The three lowest S° levels of four bosons on a centre of charge 6, by Lehmann's method

Four identical spinless bosons of unit mass and charge −1 move around a fixed charge Z = 6. In the continuum and in atomic units, H = Σᵢ(pᵢ²/2 − 6/rᵢ) + Σᵢ<ⱼ 1/rᵢⱼ. The sector S° has L = 0 and odd parity, with multiplets at E₁ ≤ E₂ ≤ …. Enclose E₁, E₂ and E₃.

Bounds and ranges are rounded outwards (lower ends down, upper ends up), with c and η rounded up. Gaps and the last table's ranges come from the printed numbers.

For a large nuclear charge Z, first-order perturbation theory gives:
order as Z → ∞ | configuration | energy | at Z = 6
1 | 93.3% 1s2p3p4p and 6.7% 1s2p3d4d | −(205/288)Z² + 0.6080Z | −21.98
2 | 93.3% 1s2p3d4d and 6.7% 1s2p3p4p | −(205/288)Z² + 0.6335Z | −21.82
3 | 95.5% 1s2p3p5p and 4.5% 1s2p3d5d | −(1261/1800)Z² + 0.5582Z | −21.87
4 | 95.5% 1s2p3d5d and 4.5% 1s2p3p5p | −(1261/1800)Z² + 0.5762Z | −21.76
At Z = 6 these estimates are out of order, so the labels needn't carry over. In a separate CI at Z = 6, the l occupations of E₄ don't match the leading configuration in that place.

Lehmann's method needs a proved count of the S° levels below some ρ. Bazley's inequality 1/r₁₂ ≥ P(P r₁₂ P)⁻¹P gives solvable Hamiltonians below H, where P projects on pairs from a set of hydrogenic and compact Slater-type orbitals. All omitted orbitals of each l are lowered to the first of them (marked ≥) and feel no repulsion, so the lowest state that uses one is infinitely degenerate, and caps every bound.
orbitals | states | cap (core + omitted orbitals) | E₁ ≥ | E₂ ≥ | E₃ ≥ | E₄ ≥
no repulsion | – | – | −25.625 | −25.625 | −25.22 | −25.22
1s, 2p–5p, 3d–5d | 112 | P° + ≥4f, ≥4f at −23.510 | −23.510 | −23.510 | −23.510 | −23.510
1s, 2p–9p, 3d–8d, 4f–5f, 5g + 5 compact | 8252 | Pᵉ + ≥10p at −22.313 | −22.513 | −22.413 | −22.357 | −22.313
1s, 2p–10p, 3d–9d, 4f–5f, 5g + 5 compact | 12135 | Pᵉ + ≥11p at −22.281 | −22.513 | −22.413 | −22.357 | −22.289
1s, 2p–10p, 3d–9d, 4f–5f, 5g + 9 compact | 21362 | Pᵉ + ≥11p at −22.267 | −22.497 | −22.396 | −22.342 | −22.274
1s, 2p–10p, 3d–9d, 4f–5f, 5g + 14 compact | 36248 | Pᵉ + ≥11p at −22.260 | −22.489 | −22.389 | −22.334 | −22.266
1s, 2p–10p, 3d–9d, 4f–5f, 5g + 25 compact | 111896 | Pᵉ + ≥11p at −22.253 | −22.484 | −22.384 | −22.329 | −22.262

From above, 500 Gaussians exp(−Σ aᵢⱼ rᵢ·rⱼ) times u·(v × w), with u, v and w linear in the rᵢ, projected on S°, give E₁ ≤ −22.4674, E₂ ≤ −22.3689 and E₃ ≤ −22.3129. E₁ and E₂ are at least 0.083 apart; E₂ and E₃ are at least 0.039 apart; E₃ and E₄ are at least 0.050 apart. So exactly three levels lie below ρ = −22.262.

If (H − x)(H − ρ)/(H + c) is negative on a j-dimensional trial space, with H + c > 0, at least j levels lie between x and ρ. For normalized Ritz vectors ψᵢ with values Uᵢ, the inverse is needed only on Rᵢ = (H − Uᵢ)ψᵢ, and only from above (Goerisch). Split H into kinetic and potential energy, T + V. In this sector H ≥ −22.484, so a dilation gives 0.91T + V ≥ −22.484/0.91. Hence H + c ≥ 0.09(T + 4) for c = 25.07 ≥ 0.09 × 4 + 22.484/0.91. Heat kernels then give a matrix η ≥ ⟨Rᵢ,(T + 4)⁻¹Rⱼ⟩. As (ρ + c)/0.09 ≤ 31.2, level i loses about 31.2ηᵢᵢ/(ρ − Uᵢ) while that is well below the spacings. Otherwise a higher vector's loss can drag down the levels beneath it. The proved bounds solve the whole 3×3 problem, in ball arithmetic.
25 Gaussians (7.0 s): U = −22.437, −22.285, −22.209. The last isn't below ρ, so this count gives no lower bound.
70 Gaussians (30 s):
  U₁ = −22.461, ‖R₁‖² = 57.7, η₁₁ = 0.00342, proved E₁ ≥ −23.79
  U₂ = −22.3587, ‖R₂‖² = 61.9, η₂₂ = 0.00663, proved E₂ ≥ −23.57
  U₃ = −22.3047, ‖R₃‖² = 58.7, η₃₃ = 0.00436, proved E₃ ≥ −22.886
200 Gaussians (190 s):
  U₁ = −22.466, ‖R₁‖² = 22.9, η₁₁ = 6.13×10⁻⁴, proved E₁ ≥ −22.762
  U₂ = −22.367, ‖R₂‖² = 25.9, η₂₂ = 0.00121, proved E₂ ≥ −22.688
  U₃ = −22.3118, ‖R₃‖² = 23.8, η₃₃ = 8.39×10⁻⁴, proved E₃ ≥ −22.541
500 Gaussians (1200 s):
  U₁ = −22.4674, ‖R₁‖² = 6.32, η₁₁ = 1.04×10⁻⁴, proved E₁ ≥ −22.4850
  U₂ = −22.3689, ‖R₂‖² = 8.63, η₂₂ = 2.20×10⁻⁴, proved E₂ ≥ −22.4309
  U₃ = −22.3129, ‖R₃‖² = 7.30, η₃₃ = 1.62×10⁻⁴, proved E₃ ≥ −22.4068

Lower bounds with 500 Gaussians, and gaps relative to binding energies of about 0.377, 0.279 and 0.222:
method | E₁ | E₂ | E₃
comparison Hamiltonian | −22.484 (4.4%) | −22.384 (5.4%) | −22.329 (7.3%)
Lehmann without the weight 1/(H + c) | −167 (38000%) | −103.0 (29000%) | −52.7 (14000%)
one vector, ρ = the next comparison level | −22.5034 (9.5%) | −22.525 (56%) | −22.4083 (43%)
one vector, ρ = the bound just proved for the level above | no bound | no bound | −22.4083 (43%)
all three vectors together | −22.4850 (4.7%) | −22.4309 (22%) | −22.4068 (42%)
For E₁, moving ρ from −22.384 to −22.262 by including the higher vectors narrows the gap by a factor of 2.0.

Only a core of unnatural parity couples with a free boson to S°. The S° continuum starts at the lowest Pᵉ level of three bosons, which a separate calculation puts in [−22.091, −22.090]. The best enclosures follow, with each binding energy also written as 4.5/ν². The last two columns are the trial states', and uncertified.
i | Eᵢ | Eᵢ − E₁ | binding | ν | ⟨Σrᵢ⟩ | repulsion
1 | [−22.484, −22.4674] | 0 | [0.376, 0.394] | [3.379, 3.460] | 10.0 | 2.671
2 | [−22.384, −22.3689] | [0.083, 0.116] | [0.277, 0.294] | [3.91, 4.04] | 9.83 | 2.710
3 | [−22.329, −22.3129] | [0.138, 0.172] | [0.221, 0.239] | [4.33, 4.52] | 14.0 | 2.470